Lower bounds from spin-reflection positivity for an 11-site piece of the triangular lattice in the attractive Hubbard model

The sites, with one orbital each, lie on a triangular grid:

 1
   2   3
 4   5       6
   7   8   9  10
    11

The 16 nearest-neighbour bonds are 1–2–3, 4–5, 7–8–9–10, 2–4, 2–5, 3–5, 4–7, 5–7, 5–8, 6–9, 6–10, 7–11 and 8–11. The Hamiltonian is H = −t Σ hᵢⱼ + U Σ nᵢ↑nᵢ↓, where hᵢⱼ = Σσ (c†ᵢσ cⱼσ + h.c.) hops along a bond. Here t = 1 and U = −4, so energies are in units of t.

E(N) is the lowest energy of this finite lattice model with N electrons. We certify E(12) and its even neighbours.

Bounds are rounded outwards (lower ones down, upper ones up), unless marked ≈. Differences and percentages come from the printed numbers.

Every multiplet of 12 electrons has a state with six of each spin. Its amplitudes form a 462×462 matrix W, indexed by the up and down occupations a and b. H acts as L(W) = TW + WT + D∘W, where T is the one-body operator for six spinless fermions, ∘ multiplies entries and D(a, b) = −4a·b. So D is minus a Gram matrix.

Replacing a Hermitian W by |W| can't raise that term and changes no other, so some lowest state has W₀ ⪰ 0 (Lieb). If W ≻ 0 and L(W) ⪰ eW, then E(12) tr(W₀W) = tr(W₀L(W)) ≥ e tr(W₀W). This matrix form of Barta's bound needs only 462×462 factorizations for 213,444 amplitudes. The one-electron levels are −3.481, −2.195, −1.634, −0.317, −0.216, 0.410, 1 (twice), 1.417, 1.936 and 2.079. W = 1 has L(W) = 2T − 24, so the lowest six give e ≈ 2×(−7.433) − 24 = −38.866. The best determinant found gives −30.30543 and a converged Lanczos vector −31.64604. Errors below are measured from the latter, as shares of the correlation energy between the two, 1.34061.

The matrix exp(−βT) is a number-projected BCS state, and multiplying its entries by exp(−gD), a Gutzwiller factor, keeps it positive. With tr W² = 1 and δ = 10⁻⁷ added to the diagonal, the largest e and the Rayleigh quotient bracket E(12) (a dash is below −100):

β | g = 0 | g = 0.05 | g = 0.1 | g = 0.2 | g = 0.3
0.3 | [−33.4, −30.1] | [−34.0, −29.6] | [−34.6, −29.0] | [−35.7, −27.7] | [−36.6, −26.7]
0.5 | [−58, −30.71] | [−32.8, −30.74] | [−33.2, −30.4] | [−34.4, −29.2] | [−35.5, −27.9]
0.7 | [–, −30.5] | [−43, −30.99] | [−32.43, −31.00] | [−33.6, −30.1] | [−34.8, −28.7]
1.5 | [–, −29.5] | [−71, −30.6] | [−43, −31.20] | [−33.7, −31.17] | [−33.9, −30.0]
3 | [–, −28.9] | [−87, −30.1] | [−53, −30.89] | [−48, −31.22] | [−47, −30.3]
10 | [–, −28.6] | [–, −29.8] | [–, −30.67] | [–, −31.10] | [–, −30.3]

The best lower bound here, at β = 0.7 and g = 0.1, errs by 58%, and the best upper bound, at β = 3 and g = 0.2, by 32%. The latter state's own lower bound is worse than that of W = 1. Lanczos vectors grown from W = 1 needn't be positive, so δ is tuned for their lower bounds.

steps | least eigenvalue of W | δ | E(12) ≥ | error | E(12) ≤ | error
4 | −0.02 | 0.1 | −34.58 | 219% | −30.500 | 85%
8 | −0.01 | 0.1 | −33.51 | 139% | −31.361 | 21%
12 | −0.01 | 0.1 | −35.53 | 290% | −31.602 | 3.3%
16 | −0.005 | 0.1 | −36.18 | 338% | −31.6377 | 0.62%
24 | −5×10⁻⁴ | 0.003 | −33.80 | 161% | −31.64549 | 0.041%
32 | −5×10⁻⁵ | 3×10⁻⁴ | −33.57 | 144% | −31.64603 | 0.00075%

After 103 Lanczos steps, W's eigenvalues begin 0.755, 0.283, 0.277, 0.186 and 0.177. With δ = 10⁻⁹ it proves −31.64606 ≤ E(12) ≤ −31.64604, in 1.5 s. Other sectors go the same way.

N | size of W | free electrons | E(N) ≥ | E(N) ≤ | E(N) − E(N − 2)
6 | 165 | −14.620 | −19.9260 | −19.9259 | –
8 | 330 | −15.254 | −24.1280 | −24.1279 | [−4.2021, −4.2019]
10 | 462 | −15.686 | −28.2007 | −28.2006 | [−4.0728, −4.0726]
12 | 462 | −14.866 | −31.6461 | −31.6460 | [−3.4455, −3.4453]
14 | 330 | −12.866 | −34.6816 | −34.6815 | [−3.0356, −3.0354]
16 | 165 | −10.866 | −37.5168 | −37.5167 | [−2.8353, −2.8351]

So at N = 12 the next pair costs 0.4097 to 0.4101 more than the last, against 1.180 for free electrons.